Three-index inequalities that P, Q and G leave violated

Example 1: the molecule CH₄N₂S₂ (SMILES NCSN=S), in the valence orbitals of 6-31G

The molecule CH₄N₂S₂ (SMILES NCSN=S, with its heavy atoms numbered from the left). Its nuclei are fixed at these points, in Å:
N1 −1.3 −1.82 0
C 0.082 −2.002 0
S3 1.094 −0.363 0
N4 −0.217 0.577 0
S5 −0.309 2.14 0
H6 −1.633 −1.335 −0.824
H7 −1.633 −1.335 0.824
H8 0.42 −2.523 0.894
H9 0.42 −2.523 −0.894
We keep 30 electrons in 24 localized RHF/6-31G valence orbitals, freeze 26 core electrons and leave out everything beyond the span of the intrinsic atomic orbitals (built on a minimal ANO-RCC basis). Filled in Hartree–Fock: 1 = sp(N1), 2 = σ(N1–C), 3 = σ(N1–H6), 4 = σ(N1–H7), 5 = σ(C–S3), 6 = σ(C–H8), 7 = σ(C–H9), 8 = sp(S3), 9 = pz(S3), 10 = σ(S3–N4), 11 = sp(N4), 12 = σ(N4–S5), 13 = πz(N4–S5), 14 = s(S5), 15 = p(S5). Empty: 16 = σ*(N1–C), 17 = σ*(N1–H6), 18 = σ*(N1–H7), 19 = σ*(C–S3), 20 = σ*(C–H8), 21 = σ*(C–H9), 22 = σ*(S3–N4), 23 = σ*(N4–S5), 24 = πz*(N4–S5).

H is the Hamiltonian in these orbitals, defined by its integrals rounded to doubles, and E₀ is its lowest singlet energy, in this finite basis and not the continuum. Energies are in millihartree, measured from the Hartree–Fock energy, rounded to −943.85430 hartree. Hartree–Fock means the solution that our iterations reach, which need not be the lowest. Bounds are proved, rounding errors included, and other numbers are only computed. The bounds are rounded outwards, and the windows between them come from the printed numbers. A solve can stop short of its optimum, usually by under 0.1 millihartree, so two solves of the same program can differ slightly.

A lower bound L comes from a semidefinite program that writes H − L as a sum of squares, plus terms that vanish at this electron number and spin. The P, Q and G conditions supply the squares O†O in which O is a sum of terms a_p a_q (P), of terms a†_p a†_q (Q), or of terms a†_p a_q and a constant (G). The T2′ condition supplies (C + u)†(C + u) + (C + v)(C + v)†, whose three-body parts cancel. Here C is a sum of cubic terms a†_p a_q a_r, and u and v are sums of single annihilators. The T1 condition supplies C†C + CC† with C a sum of terms a_p a_q a_r. For a singlet, T1 and T2′ each split by the spin of C, into a doublet and a quartet part. The quartet part of T2′ has no u or v, so it is plain T2. The dual program minimizes the energy over one- and two-electron density matrices that give the vanishing terms a zero mean and no allowed square a negative one. No real state need have these relaxed density matrices. A square's mean is a quadratic form in its coefficients, so each condition says that this form's matrix has no negative eigenvalue. To write it, we normal-order the terms with respect to Hartree–Fock, and count distinct products of spin-orbital operators as orthonormal.

An upper bound comes from a trial state, for which we try two or more choices of orbitals and starting point, suggested by a rough solve with the whole T2′ doublet, and keep the most promising. Apart from the bound, we compute the state's second-order perturbation correction, from a random sample of its terms if there are too many to sum.

A selected-CI trial state of about 2 million determinants in localized orbitals gives E₀ ≤ −265.2, and second-order perturbation theory would lower its energy by 0.66. P, Q and G give E₀ ≥ −344.6, so the window between the bounds is 79.4 wide.

We show by hand that no state has the relaxed density matrices of P, Q and G. Any C that is cubic in creators and annihilators has {C†, C} = C†C + CC† ≥ 0, and this anticommutator is at most a two-electron operator. To find short C that violate it, we take the terms that weigh most in the lowest eigenvectors of the T1 and T2 matrices, up to 900 for each spin and symmetry, and run a beam search over sums of up to four of them. Here are a few, picked for both violation and variety, with their coefficients rounded to integers. Spin orbitals are written as an orbital's number and a spin, n is a†a, and means are in thousandths. Everything is real, so ⟨{B†, A}⟩ = ⟨{A†, B}⟩.

Inequality 1 is of type T2, on 3 = σ(N1–H6), 17 = σ*(N1–H6) and 24 = πz*(N4–S5).
Let C = a†24↓ a17↑ a3↑.
{C†, C} = n24↓ + n3↑ n17↑ − n3↑ n24↓ − n17↑ n24↓
operator | trial state | relaxed
n24↓ | 62.0 | 115.2
n3↑ n17↑ | 1.5 | 1.7
n3↑ n24↓ | 61.3 | 107.5
n17↑ n24↓ | 0.7 | 12.9
At the relaxed density matrices:
⟨{C†, C}⟩ = 115.2 + 1.7 − 107.5 − 12.9 = −3.5
That is negative, where the trial state gives 1.5. Imposing T2′ on this triple of orbitals, with every choice of spins and any u and v, raises the lower bound by 0.05.

Inequality 2 is of type T1, on 1 = sp(N1), 3 = σ(N1–H6) and 17 = σ*(N1–H6).
Let A = a17↑ a3↑ a1↓ and B = a3↑ a1↑ a17↓.
{A†, A} = 1 − n3↑ − n17↑ − n1↓ + n3↑ n17↑ + n1↓ n3↑ + n1↓ n17↑
{B†, B} = 1 − n1↑ − n3↑ − n17↓ + n1↑ n3↑ + n1↑ n17↓ + n3↑ n17↓
{A†, B} = −a†17↑ a†1↓ a17↓ a1↑
operator | trial state | relaxed
n3↑ | 988.8 | 985.0
n17↑ | 11.6 | 15.9
n1↓ | 993.1 | 978.1
n3↑ n17↑ | 1.5 | 1.7
n1↓ n3↑ | 982.5 | 968.5
n1↓ n17↑ | 10.8 | 7.5
a†17↑ a†1↓ a17↓ a1↑ | −0.1 | −1.4
n1↑ | 993.1 | 978.1
n17↓ | 11.6 | 15.9
n1↑ n3↑ | 982.2 | 967.6
n1↑ n17↓ | 10.8 | 7.5
n3↑ n17↓ | 3.1 | 3.1
At the relaxed density matrices:
⟨{A†, A}⟩ = 1000 − 985.0 − 15.9 − 978.1 + 1.7 + 968.5 + 7.5 = −1.3
⟨{B†, B}⟩ = 1000 − 978.1 − 985.0 − 15.9 + 967.6 + 7.5 + 3.1 = −0.8
⟨{A†, B}⟩ = 1.4
Take C = A − B. Then ⟨{C†, C}⟩ = −1.3 − 0.8 − 2·1.4 = −4.9.
That is negative, where the trial state gives 3.7. Imposing T1 on these triples of orbitals, with every choice of spins, raises the lower bound by 0.11.

Inequality 3 is of type T2, on 3 = σ(N1–H6), 4 = σ(N1–H7), 17 = σ*(N1–H6), 18 = σ*(N1–H7) and 19 = σ*(C–S3).
Let A = a†19↑ a18↑ a4↑ and B = a†19↑ a17↑ a3↑.
{A†, A} = n19↑ + n4↑ n18↑ − n4↑ n19↑ − n18↑ n19↑
{B†, B} = n19↑ + n3↑ n17↑ − n3↑ n19↑ − n17↑ n19↑
{A†, B} = a†4↑ a†18↑ a17↑ a3↑
operator | trial state | relaxed
n19↑ | 26.0 | 35.1
n4↑ n18↑ | 1.5 | 1.7
n4↑ n19↑ | 25.4 | 30.3
n18↑ n19↑ | 0.5 | 8.3
a†4↑ a†18↑ a17↑ a3↑ | −0.2 | −0.3
n3↑ n17↑ | 1.5 | 1.7
n3↑ n19↑ | 25.4 | 30.3
n17↑ n19↑ | 0.5 | 8.3
At the relaxed density matrices:
⟨{A†, A}⟩ = 35.1 + 1.7 − 30.3 − 8.3 = −1.8
⟨{B†, B}⟩ = 35.1 + 1.7 − 30.3 − 8.3 = −1.8
⟨{A†, B}⟩ = −0.3
Take C = A + B. Then ⟨{C†, C}⟩ = −1.8 − 1.8 − 2·0.3 = −4.2.
That is negative, where the trial state gives 2.8. Imposing T2′ on these triples of orbitals, with every choice of spins and any u and v, raises the lower bound by 0.22.

Inequality 4 is of type T1, on 3 = σ(N1–H6), 6 = σ(C–H8), 7 = σ(C–H9), 20 = σ*(C–H8) and 24 = πz*(N4–S5).
Let A = a24↑ a20↑ a6↑, B = a24↑ a20↑ a7↑ and D = a24↑ a20↑ a3↑.
{A†, A} = 1 − n6↑ − n20↑ − n24↑ + n6↑ n20↑ + n6↑ n24↑ + n20↑ n24↑
{B†, B} = 1 − n7↑ − n20↑ − n24↑ + n7↑ n20↑ + n7↑ n24↑ + n20↑ n24↑
{D†, D} = 1 − n3↑ − n20↑ − n24↑ + n3↑ n20↑ + n3↑ n24↑ + n20↑ n24↑
{A†, B} = −a†6↑ a7↑ + n20↑ a†6↑ a7↑ + n24↑ a†6↑ a7↑
{A†, D} = −a†6↑ a3↑ + n20↑ a†6↑ a3↑ + n24↑ a†6↑ a3↑
{B†, D} = −a†7↑ a3↑ + n20↑ a†7↑ a3↑ + n24↑ a†7↑ a3↑
operator | trial state | relaxed
n6↑ | 988.30 | 983.28
n20↑ | 11.45 | 16.24
n24↑ | 62.01 | 115.22
n6↑ n20↑ | 1.40 | 0.77
n6↑ n24↑ | 61.17 | 103.49
n20↑ n24↑ | 0.71 | 9.31
a†6↑ a7↑ | 1.22 | 1.23
n20↑ a†6↑ a7↑ | 0.74 | 0.82
n24↑ a†6↑ a7↑ | 0.16 | 3.01
a†6↑ a3↑ | −0.72 | −1.06
n20↑ a†6↑ a3↑ | −0.29 | −0.46
n24↑ a†6↑ a3↑ | −0.06 | −1.62
n7↑ | 988.30 | 983.28
n7↑ n20↑ | 10.87 | 9.77
n7↑ n24↑ | 61.17 | 103.49
a†7↑ a3↑ | 0.34 | 0.95
n20↑ a†7↑ a3↑ | 0.07 | 0.82
n24↑ a†7↑ a3↑ | 0.03 | 1.46
n3↑ | 988.81 | 985.03
n3↑ n20↑ | 11.19 | 9.67
n3↑ n24↑ | 61.31 | 105.59
At the relaxed density matrices:
⟨{A†, A}⟩ = 1000 − 983.28 − 16.24 − 115.22 + 0.77 + 103.49 + 9.31 = −1.17
⟨{B†, B}⟩ = 1000 − 983.28 − 16.24 − 115.22 + 9.77 + 103.49 + 9.31 = 7.83
⟨{D†, D}⟩ = 1000 − 985.03 − 16.24 − 115.22 + 9.67 + 105.59 + 9.31 = 8.08
⟨{A†, B}⟩ = −1.23 + 0.82 + 3.01 = 2.60
⟨{A†, D}⟩ = 1.06 − 0.46 − 1.62 = −1.02
⟨{B†, D}⟩ = −0.95 + 0.82 + 1.46 = 1.33
Take C = 4A − B + D. Then ⟨{C†, C}⟩ = −16·1.17 + 7.83 + 8.08 − 8·2.60 − 8·1.02 − 2·1.33 = −34.43.
That is negative, where the trial state gives 52.25. Imposing T1 on these triples of orbitals, with every choice of spins, raises the lower bound by less than 0.01.

Inequality 5 is of type T2, on 1 = sp(N1), 2 = σ(N1–C), 4 = σ(N1–H7), 18 = σ*(N1–H7) and 24 = πz*(N4–S5).
Let A = a†24↓ a18↑ a4↑, B = a†24↓ a18↑ a1↑ and D = a†24↓ a18↑ a2↑.
{A†, A} = n24↓ + n4↑ n18↑ − n4↑ n24↓ − n18↑ n24↓
{B†, B} = n24↓ + n1↑ n18↑ − n1↑ n24↓ − n18↑ n24↓
{D†, D} = n24↓ + n2↑ n18↑ − n2↑ n24↓ − n18↑ n24↓
{A†, B} = n18↑ a†4↑ a1↑ − n24↓ a†4↑ a1↑
{A†, D} = n18↑ a†4↑ a2↑ − n24↓ a†4↑ a2↑
{B†, D} = n18↑ a†1↑ a2↑ − n24↓ a†1↑ a2↑
operator | trial state | relaxed
n24↓ | 62.0 | 115.2
n4↑ n18↑ | 1.5 | 1.7
n4↑ n24↓ | 61.3 | 107.5
n18↑ n24↓ | 0.7 | 12.9
n18↑ a†4↑ a1↑ | 0.9 | 0.8
n24↓ a†4↑ a1↑ | 0.1 | −0.3
n18↑ a†4↑ a2↑ | 1.0 | 1.6
n24↓ a†4↑ a2↑ | 0.1 | 0.0
n1↑ n18↑ | 10.9 | 8.9
n1↑ n24↓ | 61.4 | 112.5
n18↑ a†1↑ a2↑ | −0.1 | −0.3
n24↓ a†1↑ a2↑ | 0.1 | 0.6
n2↑ n18↑ | 10.9 | 10.6
n2↑ n24↓ | 61.3 | 108.7
At the relaxed density matrices:
⟨{A†, A}⟩ = 115.2 + 1.7 − 107.5 − 12.9 = −3.5
⟨{B†, B}⟩ = 115.2 + 8.9 − 112.5 − 12.9 = −1.3
⟨{D†, D}⟩ = 115.2 + 10.6 − 108.7 − 12.9 = 4.2
⟨{A†, B}⟩ = 0.8 + 0.3 = 1.1
⟨{A†, D}⟩ = 1.6 + 0.0 = 1.6
⟨{B†, D}⟩ = −0.3 − 0.6 = −0.9
Take C = 3A − B − D. Then ⟨{C†, C}⟩ = −9·3.5 − 1.3 + 4.2 − 6·1.1 − 6·1.6 − 2·0.9 = −46.6.
That is negative, where the trial state gives 24.6. Imposing T2′ on these triples of orbitals, with every choice of spins and any u and v, raises the lower bound by 0.07.

Inequality 6 is of type T1, on 1 = sp(N1), 3 = σ(N1–H6), 4 = σ(N1–H7), 17 = σ*(N1–H6) and 18 = σ*(N1–H7).
Let A = a18↑ a4↑ a1↓, B = a4↑ a1↑ a18↓ and D = a3↑ a1↑ a17↓.
{A†, A} = 1 − n4↑ − n18↑ − n1↓ + n4↑ n18↑ + n1↓ n4↑ + n1↓ n18↑
{B†, B} = 1 − n1↑ − n4↑ − n18↓ + n1↑ n4↑ + n1↑ n18↓ + n4↑ n18↓
{D†, D} = 1 − n1↑ − n3↑ − n17↓ + n1↑ n3↑ + n1↑ n17↓ + n3↑ n17↓
{A†, B} = −a†18↑ a†1↓ a18↓ a1↑
{A†, D} = 0
{B†, D} = a†4↑ a†18↓ a17↓ a3↑
operator | trial state | relaxed
n4↑ | 988.8 | 985.0
n18↑ | 11.6 | 15.9
n1↓ | 993.1 | 978.1
n4↑ n18↑ | 1.5 | 1.7
n1↓ n4↑ | 982.5 | 968.5
n1↓ n18↑ | 10.8 | 7.5
a†18↑ a†1↓ a18↓ a1↑ | −0.1 | −1.4
n1↑ | 993.1 | 978.1
n18↓ | 11.6 | 15.9
n1↑ n4↑ | 982.2 | 967.6
n1↑ n18↓ | 10.8 | 7.5
n4↑ n18↓ | 3.1 | 3.1
a†4↑ a†18↓ a17↓ a3↑ | −0.4 | −0.9
n3↑ | 988.8 | 985.0
n17↓ | 11.6 | 15.9
n1↑ n3↑ | 982.2 | 967.6
n1↑ n17↓ | 10.8 | 7.5
n3↑ n17↓ | 3.1 | 3.1
At the relaxed density matrices:
⟨{A†, A}⟩ = 1000 − 985.0 − 15.9 − 978.1 + 1.7 + 968.5 + 7.5 = −1.3
⟨{B†, B}⟩ = 1000 − 978.1 − 985.0 − 15.9 + 967.6 + 7.5 + 3.1 = −0.8
⟨{D†, D}⟩ = 1000 − 978.1 − 985.0 − 15.9 + 967.6 + 7.5 + 3.1 = −0.8
⟨{A†, B}⟩ = 1.4
⟨{B†, D}⟩ = −0.9
Take C = 2A − 2B − D. Then ⟨{C†, C}⟩ = −4·1.3 − 4·0.8 − 0.8 − 8·1.4 − 4·0.9 = −24.0.
That is negative, where the trial state gives 15.8. Imposing T1 on these triples of orbitals, with every choice of spins, raises the lower bound by 0.29.

Now we try longer operators. For each condition below we find the lowest eigenvector of its whole matrix at the relaxed density matrices of P, Q and G. We rank its cubic terms by their squared coefficient times their diagonal element's height above that eigenvalue. We take the highest, with every choice of spins on the same orbitals, and impose the condition on those alone, with any u and v for T2′. The eigenvalues are those of that smaller matrix, in thousandths. A negative eigenvalue is a violation, and any above −0.05 is shown as 0.

T1 doublet:
cubic terms | lowest eigenvalue | fifth | E₀ ≥ | gain
11 | −3.5 | 0 | −344.6 | 0.0
33 | −8.7 | 0 | −344.4 | 0.2
126 | −13.1 | −0.4 | −344.0 | 0.6
420 | −14.7 | −3.0 | −343.5 | 1.1
1387 | −15.5 | −7.1 | −340.1 | 4.5
4600 (all) | −15.8 | −11.9 | −315.2 | 29.4

T1 quartet:
cubic terms | lowest eigenvalue | fifth | E₀ ≥ | gain
10 | −2.3 | 0 | −344.3 | 0.3
30 | −2.9 | 0 | −344.1 | 0.5
100 | −4.3 | −2.0 | −343.1 | 1.5
300 | −5.3 | −3.2 | −341.8 | 2.8
1000 | −5.8 | −4.1 | −339.6 | 5.0
2024 (all) | −5.9 | −5.3 | −336.0 | 8.6

T2 quartet:
cubic terms | lowest eigenvalue | fifth | E₀ ≥ | gain
10 | 0 | 0 | −344.6 | 0.0
30 | −1.8 | 0 | −344.5 | 0.1
100 | −6.4 | −1.9 | −343.4 | 1.2
300 | −9.3 | −4.6 | −340.6 | 4.0
1000 | −11.2 | −7.2 | −333.3 | 11.3
3000 | −11.9 | −9.0 | −321.0 | 23.6
6624 (all) | −12.0 | −11.2 | −309.7 | 34.9

T2′ doublet:
cubic terms | lowest eigenvalue | fifth | E₀ ≥ | gain
16 | 0 | 0 | −344.6 | 0.0
51 | −15.5 | 0 | −343.3 | 1.3
160 | −26.5 | −2.1 | −340.7 | 3.9
456 | −36.5 | −8.0 | −332.6 | 12.0
1495 | −44.9 | −19.6 | −310.7 | 33.9
4334 | −49.0 | −28.1 | −290.0 | 54.6
13824 (all) | −50.3 | −36.2 | −268.8 | 75.8

Example 2: the methanethiolate ion with its C–S bond stretched to 2.45 Å, in 6-31G

The definitions and methods carry over from above, with every symbol now referring to this example.

The methanethiolate ion (CH₃S⁻, SMILES C[S-]), with its C–S bond stretched from 1.80 to 2.45 Å. Its nuclei are fixed at these points, in Å:
C 0 1.522 0
S 0 −0.928 0
H3 −0.514 1.906 −0.889
H4 −0.514 1.906 0.889
H5 1.027 1.906 0
We keep 14 electrons in 22 localized RHF/6-31G orbitals, and freeze 12 core electrons. Filled in Hartree–Fock: 1 = σ(C–S), 2 = σ(C–H3), 3 = σ(C–H4), 4 = σ(C–H5), 5 = s(S), 6 = px(S), 7 = pz(S). Empty: 8 = σ*(C–S), 9 = σ*(C–H3), 10 = σ*(C–H4), 11 = σ*(C–H5). Outer (empty, and beyond the valence shells): 12–15 = s, px, py, pz on C; 16–19 = s, px, py, pz on S; 20 = s on H3; 21 = s on H4; 22 = s on H5.

Energies are in millihartree, measured from the Hartree–Fock energy, rounded to −437.03100 hartree.

A selected-CI trial state of about 1 million determinants in localized orbitals gives E₀ ≤ −188.3, and second-order perturbation theory would lower its energy by 0.32. P, Q and G give E₀ ≥ −237.3, so the window between the bounds is 49.0 wide.

Inequality 1 is of type T1, on 6 = px(S), 7 = pz(S) and 19 = outer pz(S).
Let C = a19↑ a7↑ a6↑.
{C†, C} = 1 − n6↑ − n7↑ − n19↑ + n6↑ n7↑ + n6↑ n19↑ + n7↑ n19↑
operator | trial state | relaxed
n6↑ | 990.37 | 976.75
n7↑ | 990.37 | 976.74
n19↑ | 7.85 | 10.04
n6↑ n7↑ | 981.43 | 953.89
n6↑ n19↑ | 7.04 | 8.89
n7↑ n19↑ | 0.75 | 0.36
At the relaxed density matrices:
⟨{C†, C}⟩ = 1000 − 976.75 − 976.74 − 10.04 + 953.89 + 8.89 + 0.36 = −0.39
That is negative, where the trial state gives 0.63. Imposing T1 on this triple of orbitals, with every choice of spins, raises the lower bound by 0.02.

Inequality 2 is of type T1, on 5 = s(S), 6 = px(S), 7 = pz(S), 16 = outer s(S) and 17 = outer px(S).
Let A = a16↑ a7↑ a6↑ and B = a17↑ a7↑ a5↑.
{A†, A} = 1 − n6↑ − n7↑ − n16↑ + n6↑ n7↑ + n6↑ n16↑ + n7↑ n16↑
{B†, B} = 1 − n5↑ − n7↑ − n17↑ + n5↑ n7↑ + n5↑ n17↑ + n7↑ n17↑
{A†, B} = a†6↑ a†16↑ a17↑ a5↑
operator | trial state | relaxed
n6↑ | 990.4 | 976.7
n7↑ | 990.4 | 976.7
n16↑ | 5.6 | 9.7
n6↑ n7↑ | 981.4 | 953.9
n6↑ n16↑ | 4.5 | 5.2
n7↑ n16↑ | 4.5 | 5.2
a†6↑ a†16↑ a17↑ a5↑ | −4.7 | −5.7
n5↑ | 990.1 | 987.0
n17↑ | 7.8 | 10.0
n5↑ n7↑ | 980.8 | 968.3
n5↑ n17↑ | 7.0 | 6.5
n7↑ n17↑ | 7.0 | 8.9
At the relaxed density matrices:
⟨{A†, A}⟩ = 1000 − 976.7 − 976.7 − 9.7 + 953.9 + 5.2 + 5.2 = 1.2
⟨{B†, B}⟩ = 1000 − 987.0 − 976.7 − 10.0 + 968.3 + 6.5 + 8.9 = 10.0
⟨{A†, B}⟩ = −5.7
Take C = 2A + B. Then ⟨{C†, C}⟩ = 4·1.2 + 10.0 − 4·5.7 = −8.0.
That is negative, where the trial state gives 3.7. Imposing T1 on these triples of orbitals, with every choice of spins, raises the lower bound by 0.19.

Inequality 3 is of type T1, on 1 = σ(C–S), 6 = px(S), 7 = pz(S), 8 = σ*(C–S) and 17 = outer px(S).
Let A = a17↑ a7↑ a6↑ and B = a8↑ a7↑ a1↑.
{A†, A} = 1 − n6↑ − n7↑ − n17↑ + n6↑ n7↑ + n6↑ n17↑ + n7↑ n17↑
{B†, B} = 1 − n1↑ − n7↑ − n8↑ + n1↑ n7↑ + n1↑ n8↑ + n7↑ n8↑
{A†, B} = a†6↑ a†17↑ a8↑ a1↑
operator | trial state | relaxed
n6↑ | 990.37 | 976.75
n7↑ | 990.37 | 976.74
n17↑ | 7.85 | 10.04
n6↑ n7↑ | 981.43 | 953.89
n6↑ n17↑ | 0.75 | 0.36
n7↑ n17↑ | 7.04 | 8.89
a†6↑ a†17↑ a8↑ a1↑ | −0.23 | −0.53
n1↑ | 932.94 | 923.11
n8↑ | 68.13 | 85.05
n1↑ n7↑ | 924.65 | 905.45
n1↑ n8↑ | 8.41 | 12.35
n7↑ n8↑ | 66.03 | 75.53
At the relaxed density matrices:
⟨{A†, A}⟩ = 1000 − 976.75 − 976.74 − 10.04 + 953.89 + 0.36 + 8.89 = −0.39
⟨{B†, B}⟩ = 1000 − 923.11 − 976.74 − 85.05 + 905.45 + 12.35 + 75.53 = 8.43
⟨{A†, B}⟩ = −0.53
Take C = 10A + B. Then ⟨{C†, C}⟩ = −100·0.39 + 8.43 − 20·0.53 = −41.17.
That is negative, where the trial state gives 66.05. Imposing T1 on these triples of orbitals, with every choice of spins, raises the lower bound by 0.02.

Inequality 4 is of type T2, on 1 = σ(C–S), 5 = s(S) and 8 = σ*(C–S).
Let A = a†5↓ a5↑ a1↑, B = a†5↓ a8↑ a1↑ and D = a†5↓ a8↑ a5↑.
{A†, A} = n5↓ + n1↑ n5↑ − n1↑ n5↓ − n5↑ n5↓
{B†, B} = n5↓ + n1↑ n8↑ − n1↑ n5↓ − n5↓ n8↑
{D†, D} = n5↓ + n5↑ n8↑ − n5↑ n5↓ − n5↓ n8↑
{A†, B} = n1↑ a†5↑ a8↑ − n5↓ a†5↑ a8↑
{A†, D} = −n5↑ a†1↑ a8↑ + n5↓ a†1↑ a8↑
{B†, D} = n8↑ a†1↑ a5↑ − n5↓ a†1↑ a5↑
operator | trial state | relaxed
n5↓ | 990.09 | 987.03
n1↑ n5↑ | 923.74 | 914.25
n1↑ n5↓ | 926.26 | 916.35
n5↑ n5↓ | 983.58 | 983.73
n1↑ a†5↑ a8↑ | −9.30 | −6.94
n5↓ a†5↑ a8↑ | −10.08 | −9.62
n5↑ a†1↑ a8↑ | −21.29 | −20.57
n5↓ a†1↑ a8↑ | −20.70 | −21.02
n1↑ n8↑ | 8.41 | 12.35
n5↓ n8↑ | 63.55 | 76.00
n8↑ a†1↑ a5↑ | 11.64 | 13.41
n5↓ a†1↑ a5↑ | 11.04 | 11.70
n5↑ n8↑ | 63.18 | 75.34
At the relaxed density matrices:
⟨{A†, A}⟩ = 987.03 + 914.25 − 916.35 − 983.73 = 1.20
⟨{B†, B}⟩ = 987.03 + 12.35 − 916.35 − 76.00 = 7.03
⟨{D†, D}⟩ = 987.03 + 75.34 − 983.73 − 76.00 = 2.64
⟨{A†, B}⟩ = −6.94 + 9.62 = 2.68
⟨{A†, D}⟩ = 20.57 − 21.02 = −0.45
⟨{B†, D}⟩ = 13.41 − 11.70 = 1.71
Take C = 2A − B + D. Then ⟨{C†, C}⟩ = 4·1.20 + 7.03 + 2.64 − 4·2.68 − 4·0.45 − 2·1.71 = −1.47.
That is negative, where the trial state gives 28.83. Imposing T2′ on these triples of orbitals, with every choice of spins and any u and v, raises the lower bound by less than 0.01.

Inequality 5 is of type T1, on 5 = s(S), 8 = σ*(C–S), 16 = outer s(S) and 18 = outer py(S).
Let A = a8↑ a5↑ a16↓, B = a8↑ a5↑ a18↓, D = a16↑ a5↑ a8↓ and F = a16↑ a8↑ a5↓.
{A†, A} = 1 − n5↑ − n8↑ − n16↓ + n5↑ n8↑ + n5↑ n16↓ + n8↑ n16↓
{B†, B} = 1 − n5↑ − n8↑ − n18↓ + n5↑ n8↑ + n5↑ n18↓ + n8↑ n18↓
{D†, D} = 1 − n5↑ − n16↑ − n8↓ + n5↑ n16↑ + n5↑ n8↓ + n8↓ n16↑
{F†, F} = 1 − n8↑ − n16↑ − n5↓ + n8↑ n16↑ + n5↓ n8↑ + n5↓ n16↑
{A†, B} = −a†16↓ a18↓ + n5↑ a†16↓ a18↓ + n8↑ a†16↓ a18↓
{A†, D} = a†8↑ a†16↓ a8↓ a16↑
{A†, F} = −a†5↑ a†16↓ a5↓ a16↑
{B†, D} = a†8↑ a†18↓ a8↓ a16↑
{B†, F} = −a†5↑ a†18↓ a5↓ a16↑
{D†, F} = a†5↑ a†8↓ a5↓ a8↑
operator | trial state | relaxed
n5↑ | 990.09 | 987.03
n8↑ | 68.13 | 85.05
n16↓ | 5.60 | 9.73
n5↑ n8↑ | 63.18 | 75.34
n5↑ n16↓ | 4.46 | 4.89
n8↑ n16↓ | 0.92 | 3.68
a†16↓ a18↓ | −0.55 | −0.73
n5↑ a†16↓ a18↓ | −0.22 | 0.42
n8↑ a†16↓ a18↓ | 0.16 | 0.23
a†8↑ a†16↓ a8↓ a16↑ | 0.39 | −0.59
a†5↑ a†16↓ a5↓ a16↑ | 2.56 | 1.85
n18↓ | 2.37 | 4.21
n5↑ n18↓ | 1.61 | 1.00
n8↑ n18↓ | 0.49 | 2.31
a†8↑ a†18↓ a8↓ a16↑ | 0.26 | 0.55
a†5↑ a†18↓ a5↓ a16↑ | −0.47 | −0.42
n16↑ | 5.60 | 9.73
n8↓ | 68.13 | 85.05
n5↑ n16↑ | 1.90 | 3.04
n5↑ n8↓ | 63.55 | 76.00
n8↓ n16↑ | 0.92 | 3.68
a†5↑ a†8↓ a5↓ a8↑ | 0.37 | 0.66
n5↓ | 990.09 | 987.03
n8↑ n16↑ | 0.53 | 4.27
n5↓ n8↑ | 63.55 | 76.00
n5↓ n16↑ | 4.46 | 4.89
At the relaxed density matrices:
⟨{A†, A}⟩ = 1000 − 987.03 − 85.05 − 9.73 + 75.34 + 4.89 + 3.68 = 2.10
⟨{B†, B}⟩ = 1000 − 987.03 − 85.05 − 4.21 + 75.34 + 1.00 + 2.31 = 2.36
⟨{D†, D}⟩ = 1000 − 987.03 − 9.73 − 85.05 + 3.04 + 76.00 + 3.68 = 0.91
⟨{F†, F}⟩ = 1000 − 85.05 − 9.73 − 987.03 + 4.27 + 76.00 + 4.89 = 3.35
⟨{A†, B}⟩ = 0.73 + 0.42 + 0.23 = 1.38
⟨{A†, D}⟩ = −0.59
⟨{A†, F}⟩ = −1.85
⟨{B†, D}⟩ = 0.55
⟨{B†, F}⟩ = 0.42
⟨{D†, F}⟩ = 0.66
Take C = 4A − 3B + 2D + 2F. Then ⟨{C†, C}⟩ = 16·2.10 + 9·2.36 + 4·0.91 + 4·3.35 − 24·1.38 − 16·0.59 − 16·1.85 − 12·0.55 − 12·0.42 + 8·0.66 = −6.64.
That is negative, where the trial state gives 94.85. Imposing T1 on these triples of orbitals, with every choice of spins, raises the lower bound by less than 0.01.

Now we try longer operators.

T1 doublet:
cubic terms | lowest eigenvalue | fifth | E₀ ≥ | gain
16 | −4.1 | 0 | −237.1 | 0.2
38 | −6.5 | −0.6 | −236.7 | 0.6
127 | −8.3 | −3.7 | −235.7 | 1.6
408 | −9.6 | −6.2 | −234.1 | 3.2
1348 | −10.1 | −8.1 | −230.8 | 6.5
3542 (all) | −10.1 | −9.0 | −222.7 | 14.6

T1 quartet:
cubic terms | lowest eigenvalue | fifth | E₀ ≥ | gain
10 | 0 | 0 | −237.3 | 0.0
30 | −1.6 | 0 | −237.2 | 0.1
100 | −2.3 | −0.5 | −237.1 | 0.2
300 | −2.8 | −1.4 | −236.8 | 0.5
1540 (all) | −2.9 | −2.5 | −235.3 | 2.0

T2 quartet:
cubic terms | lowest eigenvalue | fifth | E₀ ≥ | gain
10 | −0.6 | 0 | −237.2 | 0.1
30 | −4.9 | 0 | −236.7 | 0.6
100 | −7.3 | −2.3 | −235.3 | 2.0
300 | −8.4 | −4.4 | −234.0 | 3.3
1000 | −8.9 | −5.9 | −231.4 | 5.9
5082 (all) | −9.0 | −8.2 | −219.2 | 18.1

T2′ doublet:
cubic terms | lowest eigenvalue | fifth | E₀ ≥ | gain
18 | 0 | 0 | −237.3 | 0.0
54 | −7.5 | 0 | −236.8 | 0.5
160 | −18.3 | −1.6 | −234.3 | 3.0
419 | −23.7 | −6.7 | −227.2 | 10.1
1453 | −28.3 | −16.0 | −215.9 | 21.4
4131 | −29.8 | −20.0 | −199.9 | 37.4
10648 (all) | −30.1 | −23.6 | −190.1 | 47.2